Counting the bound states of a sum of exponentials

(a) A particle in three dimensions has H = −∇² + V with V = −8e^(−2r) − 6e^(−3r) (ħ²/2m = 1). How many levels E₀ < E₁ < … lie below the continuum among s states? Also enclose the highest of them.
(b) As in (a), with V = −12e^(−2r) − 6e^(−3r).

Bounds are rounded outwards (lower ones down, upper ones up). Gaps and percentages come from the rounded numbers as printed.

(a) All levels below are those among s states. On u = rψ, with u(0) = 0, H acts as −u″ + Vu. Put z = 1 − e^(−r) ∈ (0, 1), so that z′ = 1 − z and V = −14 + 34z − 26z² + 6z³. The continuum starts at 0, which is also the min–max value of any level that doesn't exist.

The Hulthén potential V₀ = −3/z has levels eₙ = −(3 + (n + 1)²)²/(2n + 2)² while (n + 1)² < 3, and a continuum from −3. Since
  z(V − V₀ − 3) = 3 − 17z + 34z² − 26z³ + 6z⁴ = (1 − z)[(z − 1/3)²(8 − 6z) + 8(z − 1/2)² + 1/9] ≥ 0
min–max gives E₁ ≥ −3 + 3 = 0. So there is at most one level among s states.

Take u = (1 + z)φ with φ = z e^(−r), so that u′/φ = 1/z − 3z. Averaging over the normalized φ², ⟨zⁿ⁺¹⟩/⟨zⁿ⟩ = (n + 3)/(n + 5), so ⟨1/z²⟩ = 6, ⟨z⟩ = 3/5, ⟨z²⟩ = 2/5, ⟨z³⟩ = 2/7, ⟨z⁴⟩ = 3/14 and ⟨z⁵⟩ = 1/6. Then
  norm = ⟨1 + 2z + z²⟩ = 1 + 6/5 + 2/5 = 13/5
  kinetic = ⟨1/z² − 6 + 9z²⟩ = 6 − 6 + 18/5 = 18/5
  potential = ⟨−14 + 6z + 28z² − 12z³ − 14z⁴ + 6z⁵⟩ = −14 + 18/5 + 56/5 − 24/7 − 3 + 1 = −162/35
and E₀ ≤ (18/5 − 162/35)/(13/5) = −36/91 < −0.395. That is below 0, so the count among s states is exactly one.

For real W(r), integrating ‖u′ + Wu‖² by parts gives H = A†A + U, with A = d/dr + W and U = V + W′ − W² (it is enough to treat u that vanish near r = 0). As A†A ≥ 0, E₀ ≥ inf U, and a number lies under U if the difference can be written with no negative term. With W = a/z + bz + kz², U = −(a² + a)/z² + a/z − 2ab + b − 14 + (−2ak − b + 2k + 34)z − (b² + 2k + 26)z² + (6 − 2bk)z³ − k²z⁴, and inf U is largest near a = −0.848, b = 4.64 and k = −3.29. For W = −5/(6z) + 55z/12 − 19z²/6,
  W′ = 5/(6z²) − 5/(6z) + 55/12 − 131z/12 + 19z²/3 and W² = 25/(36z²) − 275/36 + 95z/18 + 3025z²/144 − 1045z³/36 + 361z⁴/36
  U = 5/(36z²) − 5/(6z) − 16/9 + 641z/36 − 5857z²/144 + 1261z³/36 − 361z⁴/36
  z²(U + 7/12) = 5/36 − 5z/6 − 43z²/36 + 641z³/36 − 5857z⁴/144 + 1261z⁵/36 − 361z⁶/36 = (z − 1/4)²[(z − 3/4)²[z(539/36 − 361z/36) + 305/288] + 2(z − 493/576)² + 2417/165888] + (451/49152 − 161z/18432) ≥ 0
so E₀ ≥ −7/12 > −0.584.

So −0.584 ≤ E₀ ≤ −0.395, a gap of 46% of its binding energy. Numerically (uncertified) E₀ ≈ −0.4080. On the same scale the lower bound misses it by 43%, and the upper by 3.2%.

(b) Put z = 1 − e^(−r) ∈ (0, 1), so that z′ = 1 − z and V = −18 + 42z − 30z² + 6z³.

The Hulthén potential V₀ = −4/z has levels eₙ = −(4 + (n + 1)²)²/(2n + 2)² while (n + 1)² < 4, and a continuum from −4. Since
  z(V − V₀ − 4) = 4 − 22z + 42z² − 30z³ + 6z⁴ = (1 − z)[(z − 1/3)²(11 − 6z) + 9(z − 5/9)²] ≥ 0
min–max gives E₁ ≥ −4 + 4 = 0. So there is at most one level among s states.

Take u = (1 + 2z)φ with φ = z e^(−3r/2), so that u′/φ = 1/z + 3/2 − 7z. Averaging over the normalized φ², ⟨zⁿ⁺¹⟩/⟨zⁿ⟩ = (n + 3)/(n + 6), so ⟨1/z²⟩ = 10, ⟨1/z⟩ = 5/2, ⟨z⟩ = 1/2, ⟨z²⟩ = 2/7, ⟨z³⟩ = 5/28, ⟨z⁴⟩ = 5/42 and ⟨z⁵⟩ = 1/12. Then
  norm = ⟨1 + 4z + 4z²⟩ = 1 + 2 + 8/7 = 29/7
  kinetic = ⟨1/z² + 3/z − 47/4 − 21z + 49z²⟩ = 10 + 15/2 − 47/4 − 21/2 + 14 = 37/4
  potential = ⟨−18 − 30z + 66z² + 54z³ − 96z⁴ + 24z⁵⟩ = −18 − 15 + 132/7 + 135/14 − 80/7 + 2 = −195/14
and E₀ ≤ (37/4 − 195/14)/(29/7) = −131/116 < −1.129. That is below 0, so the count among s states is exactly one.

With W = a/z + bz + kz², U = −(a² + a)/z² + a/z − 2ab + b − 18 + (−2ak − b + 2k + 42)z − (b² + 2k + 30)z² + (6 − 2bk)z³ − k²z⁴, and inf U is largest near a = −0.866, b = 5.78 and k = −4.15. For W = −7/(8z) + 47z/8 − 17z²/4,
  W′ = 7/(8z²) − 7/(8z) + 47/8 − 115z/8 + 17z²/2 and W² = 49/(64z²) − 329/32 + 119z/16 + 2209z²/64 − 799z³/16 + 289z⁴/16
  U = 7/(64z²) − 7/(8z) − 59/32 + 323z/16 − 3585z²/64 + 895z³/16 − 289z⁴/16
  z²(U + 34/25) = 7/64 − 7z/8 − 387z²/800 + 323z³/16 − 3585z⁴/64 + 895z⁵/16 − 289z⁶/16 = (z − 1/5)²[(z − 7/10)²[z(937/40 − 289z/16) + 1431/1520] + (3721/760)(z − 389/610)²] + (1/16)(z − 2/5)² + (4/3125 − 17z/25000) ≥ 0
so E₀ ≥ −34/25 = −1.36.

So −1.360 ≤ E₀ ≤ −1.129, a gap of 20% of its binding energy. Numerically (uncertified) E₀ ≈ −1.1380. On the same scale the lower bound misses it by 20%, and the upper by 0.79%.